Bounds on the lowest ²B₁ and ⁴B₁ levels of He₂H₂³⁺ (pair of crossed bonds R apart, R = 1.5 bohr)

Three electrons move in the continuum around fixed nuclei: the bonds He(1)–He(2) and H(1)–H(2) have length R and are perpendicular to each other and to the line between their midpoints, which are R apart, where R = 1.5. In atomic units Ĥ = h₁ + h₂ + h₃ + 1/r₁₂ + 1/r₁₃ + 1/r₂₃, with h = −∇²/2 − 2/r_He(1) − 2/r_He(2) − 1/r_H(1) − 1/r_H(2). Energies omit the nuclear repulsion, 1/1.5 + 4/1.5 + 4·2/1.837 ≈ 7.688. The point group is C2v, with He(1) at (0.75, 0, −0.50), He(2) at (−0.75, 0, −0.50), H(1) at (0, 0.75, 1.00) and H(2) at (0, −0.75, 1.00). In each of the sectors ²B₁ (transforming like x) and ⁴B₁, the levels are E₀ ≤ E₁ ≤ …, with each multiplet counted once. Enclose E₀.

Bounds are rounded outwards (lower ones and ρ down, upper ones up). Percentage gaps come from the printed numbers.

The simplest bound unites the centres. With the hydrogen-like g_A = −∇²/2 − 6/r_A, h = (1/3)g_He(1) + (1/3)g_He(2) + (1/6)g_H(1) + (1/6)g_H(2), so dropping the repulsion and filling each g's shells gives at least −40.5 for doublets (1s² 2s) and −27 for quartets (1s 2s 2p). The states of h below −0.84 are counted by the eigenvalues above 1 of its Birman–Schwinger kernel. Expanding that in 2024 Sturmians, with a bound on the rest, shows that eigenvalue number 30 is at most 0.968, so there are only 29: 12×a₁ + 7×b₁ + 7×b₂ + 3×a₂. Gaussian orbitals |i⟩ approximate those, and 4×a₁ + 2×b₁ + b₂ + a₂ more allow for correlation. Bounds on their residuals prove h ≥ Σ eᵢ|i⟩⟨i| − 0.84(1 − P), where P projects on all 37. These are the main ones used below, with their radius about the centre of charge, their mean inverse distance from each kind of centre (which shows where they sit) and their e:

orbital | √⟨r²⟩ | ⟨1/r_He(1)⟩ | ⟨1/r_H(1)⟩ | e
1a₁ | 1.03 | 1.35 | 0.62 | −4.822
1b₁ | 1.22 | 1.44 | 0.54 | −3.879
2a₁ | 1.43 | 0.70 | 1.03 | −3.241
1b₂ | 1.56 | 0.65 | 0.79 | −2.776
3a₁ | 2.2 | 0.62 | 0.47 | −2.134
2b₁ | 2.0 | 0.60 | 0.60 | −1.997
4a₁ | 2.0 | 0.69 | 0.49 | −1.978
5a₁ | 2.2 | 0.53 | 0.56 | −1.785
3b₁ | 2.7 | 0.54 | 0.36 | −1.645

Without repulsion a configuration has its bare energy, the sum of its e. Bazley's projection restores part of the repulsion: by Cauchy–Schwarz, 1/r₁₂ is at least the operator that is (Q r₁₂ Q)⁻¹ on a set Q of orbital pairs and 0 elsewhere. One use of it is to split Ĥ into pairs, as half the sum of hᵢ + hⱼ + 2/rᵢⱼ. Each term is then above −7.452 (³B₁) as a triplet and −7.941 (¹A₁) as a singlet. That gives (3/4)(−7.452 − 7.941) ≥ −11.545 for doublets, which have on average 3/2 pairs of each kind, and (3/2)(−7.452) ≥ −11.178 for quartets, whose three pairs are all triplets. With the three projected repulsions kept together, a state with an electron outside P is only known to lie above the other two electrons' bound plus that electron's −0.84. That is a ceiling on the bounds, at −8.734 − 0.84 = −9.574 for doublets and −8.064 − 0.84 = −8.904 for quartets. With all pairs in Q, the sectors with the lowest bounds are:

sector | lowest configuration | bare | configurations | E₀ ≥
²B₁ | (1a₁)² 1b₁ | −4.822 − 4.822 − 3.879 = −13.523 | 4288 | −11.124
²A₁ | (1a₁)² 2a₁ | −4.822 − 4.822 − 3.241 = −12.885 | 4512 | −10.802
²B₂ | (1a₁)² 1b₂ | −4.822 − 4.822 − 2.776 = −12.420 | 4144 | −10.365
²A₂ | 1a₁ 1b₁ 1b₂ | −4.822 − 3.879 − 2.776 = −11.477 | 3928 | −9.680
⁴B₁ | 1a₁ 1b₁ 2a₁ | −4.822 − 3.879 − 3.241 = −11.942 | 1982 | −10.192
⁴A₂ | 1a₁ 1b₁ 1b₂ | −4.822 − 3.879 − 2.776 = −11.477 | 1892 | −9.735
⁴B₂ | 1a₁ 2a₁ 1b₂ | −4.822 − 3.241 − 2.776 = −10.839 | 1928 | −9.189
⁴A₁ | 1a₁ 1b₁ 2b₁ | −4.822 − 3.879 − 1.997 = −10.698 | 1968 | −9.154

The next bare energies in ²B₁ are 1a₁ 1b₁ 2a₁ at −11.942, (1a₁)² 2b₁ at −11.641 and (1a₁)² 3b₁ at −11.289. The next bare energies in ⁴B₁ are 1a₁ 1b₁ 3a₁ at −10.835, 1a₁ 1b₁ 4a₁ at −10.679 and 1a₁ 1b₁ 5a₁ at −10.486. With Q limited to pairs of the lowest orbitals (44 s in all), the ceiling and the first two levels' bounds are:

orbitals | ²B₁ ceiling | E₀ ≥ | E₁ ≥ | ⁴B₁ ceiling | E₀ ≥ | E₁ ≥
2 | −9.654 | −11.354 | −11.303 | −8.952 | −11.354 | −10.247
3 | −9.644 | −11.295 | −10.802 | −8.952 | −10.301 | −10.247
4 | −9.640 | −11.292 | −10.798 | −8.952 | −10.301 | −10.247
6 | −9.624 | −11.264 | −10.430 | −8.943 | −10.279 | −10.082
9 | −9.618 | −11.241 | −10.424 | −8.934 | −10.261 | −9.656
13 | −9.613 | −11.223 | −10.132 | −8.930 | −10.244 | −9.317
29 | −9.605 | −11.201 | −10.113 | −8.923 | −10.229 | −9.276
33 | −9.589 | −11.164 | −10.086 | −8.912 | −10.208 | −9.256
37 | −9.574 | −11.124 | −10.063 | −8.904 | −10.192 | −9.240

For a normalized ψ of K symmetrized correlated Gaussians, λ = ⟨Ĥ⟩ is an upper bound and r = (Ĥ − λ)ψ is the residual. If λ < ρ ≤ E₁, then (Ĥ − E₀)(Ĥ − ρ) ≥ 0, which gives Temple's E₀ ≥ λ − ‖r‖²/(ρ − λ). Even with half its kinetic energy, h is certified to stay above −7.1. So with T the electrons' kinetic energy and any s > 0, Ĥ + c ≥ (T + s)/2 for c = 21.3 + s/2. Dividing the product by Ĥ + c discounts the residual's short wavelengths, and gives the weighted bound E₀ ≥ λ − μ(ρ + c)/(ρ − λ) for a certified μ ≥ 2⟨r|(T + s)⁻¹|r⟩. Both norms are rounded up far enough to cover the rounding of λ.

²B₁ has ρ = −10.063, s = 5 and c = 23.8:

K | λ | ‖r‖² | μ | Temple's bound | weighted bound | seconds
2 | −10.796 | 11.1 | 0.295 | −26.0 | −16.325 | 0.3
4 | −10.902 | 7.43 | 0.150 | −19.76 | −13.358 | 0.8
8 | −10.971 | 6.52 | 0.0813 | −18.16 | −12.201 | 1.9
16 | −11.005 | 4.68 | 0.0368 | −15.98 | −11.542 | 5.2
32 | −11.020 | 2.87 | 0.0126 | −14.02 | −11.201 | 15
64 | −11.0253 | 1.54 | 0.00348 | −12.63 | −11.0750 | 56
128 | −11.0266 | 0.781 | 0.000956 | −11.838 | −11.0403 | 220

In the last row ρ − λ = 0.9636, so the weighted bound subtracts 0.000956·13.737/0.9636 ≤ 0.0137.

⁴B₁ has ρ = −9.24, s = 5 and c = 23.8:

K | λ | ‖r‖² | μ | Temple's bound | weighted bound | seconds
2 | −9.973 | 10.7 | 0.253 | −24.6 | −14.999 | 0.3
4 | −10.071 | 7.06 | 0.105 | −18.57 | −11.911 | 0.7
8 | −10.117 | 5.15 | 0.0549 | −15.99 | −11.029 | 1.9
16 | −10.145 | 3.97 | 0.0224 | −14.54 | −10.506 | 5.1
32 | −10.154 | 1.94 | 0.00680 | −12.28 | −10.263 | 17
64 | −10.1571 | 1.13 | 0.00174 | −11.39 | −10.1848 | 63
128 | −10.15783 | 0.586 | 0.000478 | −10.797 | −10.16542 | 230

In the last row ρ − λ = 0.91783, so the weighted bound subtracts 0.000478·14.56/0.91783 ≤ 0.00759.

Here are the lower bounds together. In brackets is each one's gap to the best upper bound, relative to the ionization energy (the ion's ground energy, from a separate trial function, less this level's upper bound: −8.692 + 11.026 = 2.334 for ²B₁) and the mean electron repulsion (1.695 for ⁴B₁).

method | ²B₁ | ⁴B₁
united centres | −40.5 (1263%) | −27 (994%)
bare | −13.523 (107%) | −11.942 (105%)
pairs | −11.545 (22%) | −11.178 (60%)
Bazley, 37 orbitals | −11.124 (4.2%) | −10.192 (2.0%)
Temple | −11.838 (35%) | −10.797 (38%)
weighted | −11.0403 (0.59%) | −10.16542 (0.45%)
E₀ ∈ | [−11.0403, −11.0266] | [−10.16542, −10.15783]

⁴B₁ − ²B₁ is in [0.86118, 0.88247], and the first row whose bound on ⁴B₁ proves that order is "Bazley, 37 orbitals". Adding at least 7.687 for the centres puts ²B₁ above −3.354, at least 1.493 above separated ground-state He + He⁺ + H⁺ + H⁺ (at most −(2 − 5/16)² − 2 ≤ −4.847, by a screened 1s² trial function). Adding at least 7.687 for the centres puts ⁴B₁ above −2.479, at least 2.021 above separated ground-state He⁺ + He⁺ + H + H⁺ (−2 − 2 − 1/2 = −4.5). The lowest doublet is ²B₁, as the same methods give ²A₁ ≥ −10.802, ²B₂ ≥ −10.365 and ²A₂ ≥ −9.680. The lowest quartet is ⁴B₁, as the same methods give ⁴A₂ ≥ −9.735, ⁴B₂ ≥ −9.189 and ⁴A₁ ≥ −9.154. The last trial functions have these means, which are not bounds (Σ runs over the electrons or their pairs, and equivalent centres are averaged):

state | kinetic energy | r₁₂ | Σ1/rᵢⱼ | Σ1/r_He(1) | Σ1/r_H(1)
²B₁ | 5.398 | 1.65 | 2.267 | 3.752 | 1.841
⁴B₁ | 5.871 | 2.00 | 1.695 | 3.352 | 2.157